Bounds on the charge dispersion of a superconducting island with Josephson energy −20 cos φ + 0.8 cos 2φ − 0.2 cos 4φ

A superconducting island has H = 4(n − g)² + V in units of its charging energy e²/2C, with V = −20 cos φ + 0.8 cos 2φ − 0.2 cos 4φ. The phase φ has period 2π, and n = −i d/dφ counts Cooper pairs, with no cut-off. The offset charge is g. V has a local minimum of −19.4 at φ = 0; a local maximum of 20.6 at φ = π. Bound the charge dispersion, Δ, which is the ground energy at g = ½ minus that at g = 0.

Bounds, including derived ones, are rounded outwards (lower ones down, upper ones up). Percentages and the relative width of Δ's interval come from the printed numbers.

Gauging g away makes ψ periodic at g = 0 and antiperiodic at g = ½. Let E₀ be the lowest periodic level, and E₊ and E₋ the lowest even and odd antiperiodic ones, so that Δ = min(E₊, E₋) − E₀. In z = cos φ, V = −1.6z⁴ + 3.2z² − 20z − 1. Each of these states has the sign of a known function G, so μₜ = ∫zᵗ Gψ dφ are moments of a positive measure (Handy and Bessis). Write (H − E)Gh = GR, with primes for d/dz. Then ∫GRψ = 0 for h = zᵗ is their recursion, and their Hankel minors are nonnegative.
For E₀, with G = 1 and μ₀ = 1:
  R = (4z² − 4)h″ + 4zh′ + (−1.6z⁴ + 3.2z² − 20z − 1 − E)h
  −1.6μₜ₊₄ + 3.2μₜ₊₂ − 20μₜ₊₁ + [(2t + 1)(2t − 1) − E]μₜ − 4t(t − 1)μₜ₋₂ = 0
  μ₄ = −0.625 − 0.625E − 12.5μ₁ + 2μ₂
  μ₅ = 1.875μ₁ − 0.625Eμ₁ − 12.5μ₂ + 2μ₃
  μ₆ = −6.25 − 1.25E − 25μ₁ + 13.375μ₂ − 0.625Eμ₂ − 12.5μ₃
  μ₂μ₄ − μ₃² = −0.625μ₂ − 0.625Eμ₂ − 12.5μ₁μ₂ + 2μ₂² − μ₃² ≥ 0
For E₊, with G = cos(φ/2) and μ₀ = 1:
  R = (4z² − 4)h″ + (8z − 4)h′ + (−1.6z⁴ + 3.2z² − 20z − E)h
  −1.6μₜ₊₄ + 3.2μₜ₊₂ − 20μₜ₊₁ + [4t(t + 1) − E]μₜ − 4tμₜ₋₁ − 4t(t − 1)μₜ₋₂ = 0
  μ₄ = −0.625E − 12.5μ₁ + 2μ₂
  μ₅ = −2.5 + 5μ₁ − 0.625Eμ₁ − 12.5μ₂ + 2μ₃
  μ₆ = −5 − 1.25E − 30μ₁ + 19μ₂ − 0.625Eμ₂ − 12.5μ₃
  μ₂μ₄ − μ₃² = −0.625Eμ₂ − 12.5μ₁μ₂ + 2μ₂² − μ₃² ≥ 0
For E₋, with G = sin(φ/2) and μ₀ = 1:
  R = (4z² − 4)h″ + (8z + 4)h′ + (−1.6z⁴ + 3.2z² − 20z − E)h
  −1.6μₜ₊₄ + 3.2μₜ₊₂ − 20μₜ₊₁ + [4t(t + 1) − E]μₜ + 4tμₜ₋₁ − 4t(t − 1)μₜ₋₂ = 0
  μ₄ = −0.625E − 12.5μ₁ + 2μ₂
  μ₅ = 2.5 + 5μ₁ − 0.625Eμ₁ − 12.5μ₂ + 2μ₃
  μ₆ = −5 − 1.25E − 20μ₁ + 19μ₂ − 0.625Eμ₂ − 12.5μ₃
  μ₂μ₄ − μ₃² = −0.625Eμ₂ − 12.5μ₁μ₂ + 2μ₂² − μ₃² ≥ 0

An h with R > 0 contradicts this, and so excludes E. For G = 1 and E = −13.557,
  h = z⁸ + 100z⁷ + 300z⁶ + 600z⁵ + 1900z⁴ + 7900z³ + 21060z² + 27650z + 13440
  h′ = 8z⁷ + 700z⁶ + 1800z⁵ + 3000z⁴ + 7600z³ + 23700z² + 42120z + 27650
  h″ = 56z⁶ + 4200z⁵ + 9000z⁴ + 12000z³ + 22800z² + 47400z + 42120
  R = −1.6z¹² − 160z¹¹ − 476.8z¹⁰ − 660z⁹ − 3811.443z⁸ + 4135.7z⁷ + 7127.1z⁶ − 6225.8z⁵ − 2653.7z⁴ + 2880.3z³ + 218.42z² − 598.95z + 286.08
R is positive for −1 < z < 1. As h > 0 too, the local energy E + R/h exceeds E, and E₀ > −13.557 (Barta).
For G = 1 and E = −13.549,
  h = −z⁸ − 100z⁷ − 300z⁶ − 600z⁵ − 1900z⁴ − 7900z³ − 21000z² − 27600z − 13380
  h′ = −8z⁷ − 700z⁶ − 1800z⁵ − 3000z⁴ − 7600z³ − 23700z² − 42000z − 27600
  h″ = −56z⁶ − 4200z⁵ − 9000z⁴ − 12000z³ − 22800z² − 47400z − 42000
  R = 1.6z¹² + 160z¹¹ + 476.8z¹⁰ + 660z⁹ + 3811.451z⁸ − 4134.9z⁷ − 7220.7z⁶ + 6150.6z⁵ + 2764.9z⁴ − 3857.1z³ + 855z² + 447.6z + 94.38
R is positive for −1 < z < 1, with minimum 60 at z ≈ −0.133. Here h < 0, so the local energy E + R/h is below E, and E₀ < −13.549.
For G = cos(φ/2) and E = −13.557,
  h = z⁸ + 300z⁶ + 700z⁵ + 1300z⁴ + 5800z³ + 20100z² + 34400z + 22040
  h′ = 8z⁷ + 1800z⁵ + 3500z⁴ + 5200z³ + 17400z² + 40200z + 34400
  h″ = 56z⁶ + 9000z⁴ + 14000z³ + 15600z² + 34800z + 40200
  R = −1.6z¹² − 476.8z¹⁰ − 1140z⁹ − 818.443z⁸ − 13072z⁷ + 12243.1z⁶ + 23809.9z⁵ − 15319.9z⁴ − 11689.4z³ + 5423.7z² + 760.8z + 396.28
R is positive for −1 < z < 1. Also h > 0, so E₊ > −13.557.
For G = cos(φ/2) and E = −13.548,
  h = −z⁸ − 400z⁶ − 1000z⁵ − 2000z⁴ − 8600z³ − 29600z² − 50770z − 32420
  h′ = −8z⁷ − 2400z⁵ − 5000z⁴ − 8000z³ − 25800z² − 59200z − 50770
  h″ = −56z⁶ − 12000z⁴ − 20000z³ − 24000z² − 51600z − 59200
  R = 1.6z¹² + 636.8z¹⁰ + 1620z⁹ + 1618.452z⁸ + 18592z⁷ − 11435.2z⁶ − 30236z⁵ + 10056z⁴ + 12223.2z³ − 564.8z² − 2391.96z + 653.84
R is positive for −1 < z < 1, with minimum 60 at z ≈ 0.900. Here h < 0, so the local energy E + R/h is below E, and E₊ < −13.548.
Together these prove only E₊ − E₀ < 0.009. The table has the best bounds found as more moments are used, each with an exactly checked h. Diagonalization guides the search for E.

moments up to | E₀ | E₊ | E₋ | Δ | seconds
z⁴ | [−19.5, 20.8] | [−18.5, 21.8] | [−18.5, 21.7] | ≤ 41.2 | 0.09
z⁶ | [−14.7, −11.4] | [−14.2, −12.4] | [−5.6, 0.2] | ≤ 2.3 | 0.09
z⁸ | [−13.63, −13.47] | [−13.587, −13.505] | [−2.71, −2.42] | ≤ 0.125 | 0.1
z¹⁰ | [−13.5560, −13.5498] | [−13.5536, −13.5511] | [−2.538, −2.525] | ≤ 0.0049 | 0.1
z¹² | [−13.55309, −13.55295] | [−13.552535, −13.552480] | [−2.53076, −2.53053] | [0.000415, 0.000610] | 0.2
z¹⁶ | [−13.553016096, −13.553016057] | [−13.552510035, −13.552510020] | [−2.530633772, −2.530633711] | [0.000506022, 0.000506076] | 0.3

The last interval for Δ has a width of 1.1×10⁻⁴ times its midpoint. At g = ½ the ground state is even about φ = 0 in this gauge, and the first excitation energy lies in [11.021876248, 11.021876324].

The same method gives Δ as the capacitance is scaled, with V and the unit of energy kept. The factor 3 was not tried, as diagonalization gives too small a Δ there. The semiclassical estimate is 2ω exp(−S)/√(eπ), where ω is a well's harmonic quantum and S the action under the barrier at ω/2 above the minimum.

factor | Δ | ω | S | estimate | against the nearer bound
0.5 | [0.02179111, 0.02179113] | 17.89 | 6.036 | 0.0293 | 34% above
1 | [0.000506022, 0.000506076] | 12.65 | 9.497 | 6.50×10⁻⁴ | 28% above
2 | [0.00000259245, 0.00000259294] | 8.944 | 14.469 | 3.18×10⁻⁶ | 23% above